The best order of 5 unequal ions in a linear harmonic trap

5 classical particles move on the x axis: 2 of kind A (charge q = 1, trap energy 0.5x²), 2 of kind B (charge q = 2, trap energy 0.5x²) and 1 of kind C (charge q = 4, trap energy 0.5x²). A pair at distance r adds qq′/r. Find the order in the ground state, and enclose its energy E₀.

Bounds, including the cost of other orders, are rounded outwards (lower ones down, upper ones up), and the closest rival's energy down and its slack up. Percentages come from the printed bounds.

Clusters first. Write each trap energy as kx²/2. The k total 5, so Lagrange's identity bounds the trap energy below by Σ_pairs kk′r²/10, and each pair can be minimized alone.
pair | number | energy | best r | minimum
AA | 1 | (1/10)r² + 1/r | 1.71 | 0.8772
AB | 4 | (1/10)r² + 2/r | 2.154 | 1.3925
AC | 2 | (1/10)r² + 4/r | 2.714 | 2.2104
BB | 1 | (1/10)r² + 4/r | 2.714 | 2.2104
BC | 2 | (1/10)r² + 8/r | 3.42 | 3.5088
So E₀ ≥ 20.09. The sum of a triple's three such pair energies has the minimum (certified as below) AAB 3.970 (×2), AAC 5.607 (×1), BAB 5.263 (×2), BAC 7.332 (×4), BBC 10.003 (×1). Each pair lies in 3 triples, and dividing the total by 3 gives E₀ ≥ 21.13. The 5 clusters of 4, divided by 3, give 22.18.

In a fixed order each pair energy is convex in x′ − x, so it lies above its tangent at trial positions, a constant force qq′/r². The particles then decouple. With G the net force on one from the others, minimizing kx²/2 − Gx gives E ≥ E_trial − Σ (kx − G)²/(2k) for that whole order. Take BBAAC at −2.55, −1.05, 0.03, 0.88, 2.68. For each later particle, a row gives the distance, the pair energy and the force on that particle.
B₁ | 1.5, 2.666667, 1.778 | 2.58, 0.775194, 0.3 | 3.43, 0.58309, 0.17 | 5.23, 1.529637, 0.292
B₂ | 1.08, 1.851852, 1.715 | 1.93, 1.036269, 0.537 | 3.73, 2.144772, 0.575
A₃ | 0.85, 1.176471, 1.384 | 2.65, 1.509434, 0.57
A₄ | 1.8, 2.222222, 1.235
particle | G | kx | slack
B₁ | −2.54 | −2.55 | 5.0×10⁻⁵
B₂ | −1.049 | −1.05 | 5.0×10⁻⁷
A₃ | 0.061 | 0.03 | 0.00048
A₄ | 0.856 | 0.88 | 0.00029
C₅ | 2.672 | 2.68 | 3.2×10⁻⁵
The rows' pair energies sum to 5.554588 + 5.032893 + 2.685905 + 2.222222, and the trap adds 7.781350. The minimum for BBAAC is therefore in [23.2761, 23.2770].

trial for BBAAC | lower | upper | gap/E₀
equal spacing 1.3 from −2.6, matched to the equilibrium | 18.3 | 24.1 | 25%
equilibrium rounded to 0.1 | 23.07 | 23.30 | 0.99%
equilibrium rounded to 0.01 | 23.27610 | 23.27696 | 0.0037%
equilibrium rounded to 0.001 | 23.2768319 | 23.2768347 | 1.2×10⁻⁵%
Measured from the final upper bound, the cluster bounds leave 14%, 9.2% and 4.7%.

The closest rival, BAABC, taken at −2.4, −1.1, −0.3, 0.8, 2.9, has the unbalanced forces 0.088, −0.083, 0.272, −0.017, −0.161, so it can't go below its energy less its slack, 23.485 − 0.058 = 23.427. Certifying all 16 orders (up to reflection) at their equilibria, in interval arithmetic, took 0.02 s.
rank | order | spacings | E, at least
1 | BBAAC | 1.50, 1.08, 0.84, 1.80 | 23.2768342
2 | BAABC | 1.28, 0.82, 1.07, 2.05 | 23.475
3 | BABAC | 1.28, 1.03, 1.06, 1.81 | 23.605
4 | ABABC | 1.06, 1.08, 1.07, 2.04 | 24.62
5 | ABBAC | 1.05, 1.30, 1.06, 1.81 | 24.82
6 | AABBC | 0.88, 0.98, 1.32, 2.04 | 25.15
7 | BAACB | 1.28, 0.83, 1.40, 1.82 | 25.35
8 | BACAB | 1.29, 1.33, 1.33, 1.29 | 26.00
9 | ACABB | 1.31, 1.44, 1.10, 1.48 | 26.25
10 | ABACB | 1.05, 1.09, 1.41, 1.80 | 26.57
11 | ACBAB | 1.30, 1.70, 1.02, 1.27 | 26.72
12 | AABCB | 0.87, 0.98, 1.68, 1.79 | 27.20
13 | ABCAB | 1.03, 1.63, 1.32, 1.29 | 27.38
14 | AACBB | 0.87, 1.26, 1.67, 1.47 | 27.48
15 | ABBCA | 1.03, 1.29, 1.70, 1.29 | 28.02
16 | ABCBA | 1.02, 1.62, 1.62, 1.02 | 28.78
The first equilibrium's energy is at most 23.2768343. So 23.2768342 ≤ E₀ ≤ 23.2768343, and the ground state is BBAAC. Any inequivalent order costs at least 0.19 more, about 0.82% of E₀.